Five bosons on Haldane's sphere at 2l = 17 with softened Coulomb repulsion

N = 5 bosons share the 18 orbitals of one Landau level on a sphere, a finite shell with l = 17/2. That is one flux quantum above the value 2l = 4 N − 4 of Laughlin's ν = 1/4 state. With n_m the number of pairs of angular momentum 2l − m (m even), and Haldane's pseudopotentials V_m as coefficients,
H = 0.5657 n₀ + 0.3337 n₂ + 0.2608 n₄ + 0.2251 n₆ + 0.2041 n₈ + 0.1909 n₁₀ + 0.1823 n₁₂ + 0.177 n₁₄ + 0.1742 n₁₆.
These are the rounded values for 1/√(r² + 1) (in units of e²/εℓ) in the n = 0 Landau level, with r the chord in magnetic lengths ℓ and radius √(17/2). There is no neutralizing background. Bound the ground-state energy E.

Bounds are rounded outwards (lower ones down, upper ones up), and the certificate's constant down. Gaps come from the printed numbers, and the shares of the excess are rounded to sum to 100%.

The 9 numbers n_m ≥ 0 sum to 10. Spread evenly over the pair states they give 3.092, the mean energy of all 26,334 states. The occupations 100010000002000001 of the L_z orbitals give E ≤ 2.603. An unrestricted condensate (0.3 s) gives E ≤ 2.896. The best vector in 795 occupation states (40 ms) gives E ≤ 2.263. Gaps to the best upper bound are given as shares of the 0.829 gained below that mean.

Minimizing ⟨H⟩ over mean n_m, under conditions that every state obeys, bounds E from below. The rank-k density multipole has the square G_k = 5 + 2 Σ R_k(m) n_m ≥ 0, where the 6j symbol in R_k(m) = 18(−1)^m{17/2 17/2 17−m; 17/2 17/2 k} makes it a polynomial in x = (17 − m)(18 − m)/161.5 − 1: R₁ = x, R₂ = (969 x² + 6 x − 323)/640.
With G₁ alone, the minimum 2.196 has n₆ = 415/56 and n₈ = 145/56, where R₁ ≈ −0.183, −0.443 and G₁ = 0. Dually, with rounded multipliers, every V_m ≥ 0.2398 + 0.0808 R₁, and Σ R_k n_m ≥ −2.5, so E ≥ 10·0.2398 − 2.5·0.0808 ≥ 2.196.
With G₁ and G₂ alone, the minimum 2.235 has n₄ ≈ 1.67, n₆ ≈ 6.85 and n₁₆ ≈ 1.48, where R₂ ≈ −0.479, −0.456, 0.963 and G₁ = G₂ = 0. Dually, again with rounded multipliers, every V_m ≥ 0.2605 + 0.1176 R₁ + 0.0309 R₂, so E ≥ 10·0.2605 − 2.5·0.1485 ≥ 2.233.
Each row gives the bound, and the multipole that its minimum violates most, both from unrounded n_m.
conditions | E ≥ | gap | worst multipole | time
G_k, k ≤ 1 | 2.196 | 8.1% | G₂ = −2.9 | <1 ms
G_k, k ≤ 2 | 2.235 | 3.4% | G₅ = −0.22 | <1 ms
G_k, k ≤ 3 | 2.235 | 3.4% | G₅ = −0.22 | <1 ms
G_k, k ≤ 4 | 2.235 | 3.4% | G₅ = −0.22 | <1 ms
G_k, k ≤ 5 | 2.235 | 3.4% | all ≥ 0 | <1 ms
Onsager's choice, subtracting the potential's own multipole expansion, gives 1.940 (gap 39%).

A rounded certificate for the full linear program subtracts
0.0575 G₁ + 0.0149 G₂ + 0.0007 G₅
from H, leaving the constant −0.36550 and pair energies ≥ 0.26007. So E ≥ 10·0.26007 − 0.36550 ≥ 2.235. The best trial state's excess of 0.028 over that sits, by unrounded values, in G₂ (47%), G₁ (23%), G₅ (14%), n₈ (8%) and n₁₀ (4%), with the other 4% in smaller terms.

In all, 2.235 ≤ E ≤ 2.263.

The mean n_m at each optimum, and the structure factor from all the unrounded n_m (uncertified):
m | x | spread evenly | linear program | best trial
0 | 0.89 | 2.05 | 0 | 0.00
2 | 0.49 | 1.81 | 0 | 0.03
4 | 0.13 | 1.58 | 1.69 | 3.80
6 | −0.18 | 1.35 | 6.81 | 2.51
8 | −0.44 | 1.11 | 0 | 1.31
10 | −0.65 | 0.88 | 0 | 0.80
12 | −0.81 | 0.64 | 0 | 0.67
14 | −0.93 | 0.41 | 0.16 | 0.58
16 | −0.99 | 0.18 | 1.34 | 0.30
G_k/5 for k = 1, …, 12, linear program: 0, 0, 1.01, 2.47, 0, 0.77, 1.17, 1.67, 0.29, 0.75, 1.45, 2.03.
Best trial: 0.02, 0.17, 0.99, 1.64, 1.09, 0.75, 0.73, 0.92, 1.18, 1.37, 1.46, 1.47.

Adding ⟨H⟩ ≤ 2.263 and extremizing each quantity proves that every ground state has ⟨n₀⟩ ≤ 0.16, ⟨n₂⟩ ≤ 1.04, 3.41 ≤ ⟨G₄⟩ ≤ 13.35 and G₁ ≤ 0.471. As L(L + 1) = 80.75 G₁, its angular momentum is L ≤ 11/2, out of a possible 85/2.